3 to 21 fermions held together by a logarithmic potential in two dimensions

N identical fermions move in the two-dimensional continuum at zero total momentum, with H = Σpᵢ²/2m + Σv(rᵢⱼ) over all pairs and v(r) = ln r. Units are ħ = m = 1. All have the same spin. Bound the bottom E of the spectrum for N = 3, 5, 8 and 21.

Bounds are rounded outwards (lower ones down, upper ones up), with each boson energy in the summary rounded up. Gaps come from the printed numbers.

Pairs. At zero total momentum H is the sum over pairs of ap² + v with a = 2/N (Hall–Post), so an even pair is above that operator's lowest even level, and an odd pair above its lowest odd one. Here every pair is odd.
Stars. H is also half the sum, over each choice of a central particle, of the others moving independently around it in ap² + v with a = 1/(N − 1) (Lévy-Leblond). They must fill its levels by Pauli's rule. Let Fₙ be the sum of the lowest n states; labels such as 1p count the levels within a partial wave. A spin state with n particles then contributes [(N − n)Fₙ + nFₙ₋₁]/2.
Upper bounds come from determinants of oscillator orbitals, the lowest being exp(−r²/2s), filled in the order x, y, xx, xy, …. With Q quanta, their internal kinetic energy is (Q + (N − 1))/2s, and their potential energy is a sum of Talmi integrals Iₖ, the means of v in the densities r²ᵏ exp(−r²/2s). As v is concave in r², any tangent α + λr² lies above it, and that solvable problem bounds E from the same side (envelope theory).

N = 3. At a = 2/3 the even and odd levels are at least 0.323 and 1.183. So E ≥ 3 × 1.183 ≥ 3.549. At a = 1/2 the lowest states are at or above 0.179 (1s) and 1.039 (1p ×2), so E ≥ 1.5 F₂ = 1.5 × 1.218 ≥ 1.827. The determinant has Q = 2 and ⟨H⟩ = 2/s + 3I₁. At s = 1.33, I₀, I₁, … ≈ 0.2006, 0.7006, so ⟨H⟩ ≈ 1.504 + 2.102 and E ≤ 3.606. The tangent at r = 2.31 has α ≈ 0.3372 and λ ≈ 0.09370, so E ≤ 3α + 4√(6λ) ≤ 4.011.

N = 5. At a = 2/5 the even and odd levels are at least 0.0683 and 0.9280. So E ≥ 10 × 0.9280 ≥ 9.280. At a = 1/4 the lowest states are at or above −0.1667 (1s), 0.6930 (1p ×2) and 0.9681 (2s), so E ≥ 2.5 F₄ = 2.5 × 2.1874 ≥ 5.468. The determinant has Q = 6 and ⟨H⟩ = 5/s + (79/8)I₁ − (19/4)I₂ + (39/8)I₃. At s = 1, I₀, I₁, … ≈ 0.05797, 0.5580, 0.8080, 0.9746, so ⟨H⟩ ≈ 5.0000 + 6.4234 and E ≤ 11.424. The tangent at r = 2.24 has α ≈ 0.3065 and λ ≈ 0.09965, so E ≤ 10α + 10√(10λ) ≤ 13.048.

N = 8. At a = 1/4 the even and odd levels are at least −0.1667 and 0.6930. So E ≥ 28 × 0.6930 ≥ 19.40. At a = 1/7 the lowest states are at or above −0.4465 (1s), 0.4132 (1p ×2), 0.6882 (2s), 0.8714 (1d ×2) and 1.0365 (2p ×2), so E ≥ 4 F₇ = 4 × 3.8474 ≥ 15.38. The determinant has Q = 14 and ⟨H⟩ = 10.5/s + (1807/64)I₁ − (463/16)I₂ + (1341/32)I₃ − (415/16)I₄ + (815/64)I₅. At s = 0.75, I₀, I₁, … ≈ −0.085875, 0.41412, 0.66412, 0.83079, 0.95579, 1.0558, so ⟨H⟩ ≈ 14.000 + 15.944 and E ≤ 29.95. The tangent at r = 2.12 has α ≈ 0.2514 and λ ≈ 0.1112, so E ≤ 28α + 21√(16λ) ≤ 35.06.

N = 21. At a = 2/21 the even and odd levels are at least −0.6492 and 0.2104. So E ≥ 210 × 0.2104 ≥ 44.1. At a = 1/20 the lowest states are at or above −0.9714 (1s), −0.1117 (1p ×2), 0.1633 (2s), 0.3465 (1d ×2), 0.5116 (2p ×2), 0.6599 (1f ×2), 0.6793 (3s), 0.7779 (2d ×2), 0.8964 (3p ×2), 0.8984 (1g ×2), 0.9902 (2f ×2) and 1.0175 (4s), so E ≥ 10.5 F₂₀ = 10.5 × 10.8271 ≥ 113.6. The determinant has Q = 70 and ⟨H⟩ = 45/s + ⟨V⟩. At s = 0.429, ⟨H⟩ ≈ 104.9 + 97.7 and E ≤ 202.6. The tangent at r = 1.96 has α ≈ 0.1729 and λ ≈ 0.1302, so E ≤ 210α + 90√(42λ) ≤ 246.8.

Summary. The first bound puts every pair in the even level. The gap is between the best lower bound and the upper one, relative to the trial state's kinetic energy.
N | no Pauli rule | parity | stars | upper bound | gap
3 | 0.969 | 3.549 | 1.827 | 3.606 | 3.8% (parity)
5 | 0.683 | 9.280 | 5.468 | 11.424 | 43% (parity)
8 | −4.67 | 19.40 | 15.38 | 29.95 | 75% (parity)
21 | −136.4 | 44.1 | 113.6 | 202.6 | 85% (stars)
Subtracting the energy of a Gaussian state of as many bosons proves that antisymmetry costs at least 3.549 − 1.066 = 2.483 for N = 3, 9.280 − 0.999 = 8.281 for N = 5, 19.40 + 3.78 = 23.18 for N = 8 and 113.6 + 129.7 = 243.3 for N = 21.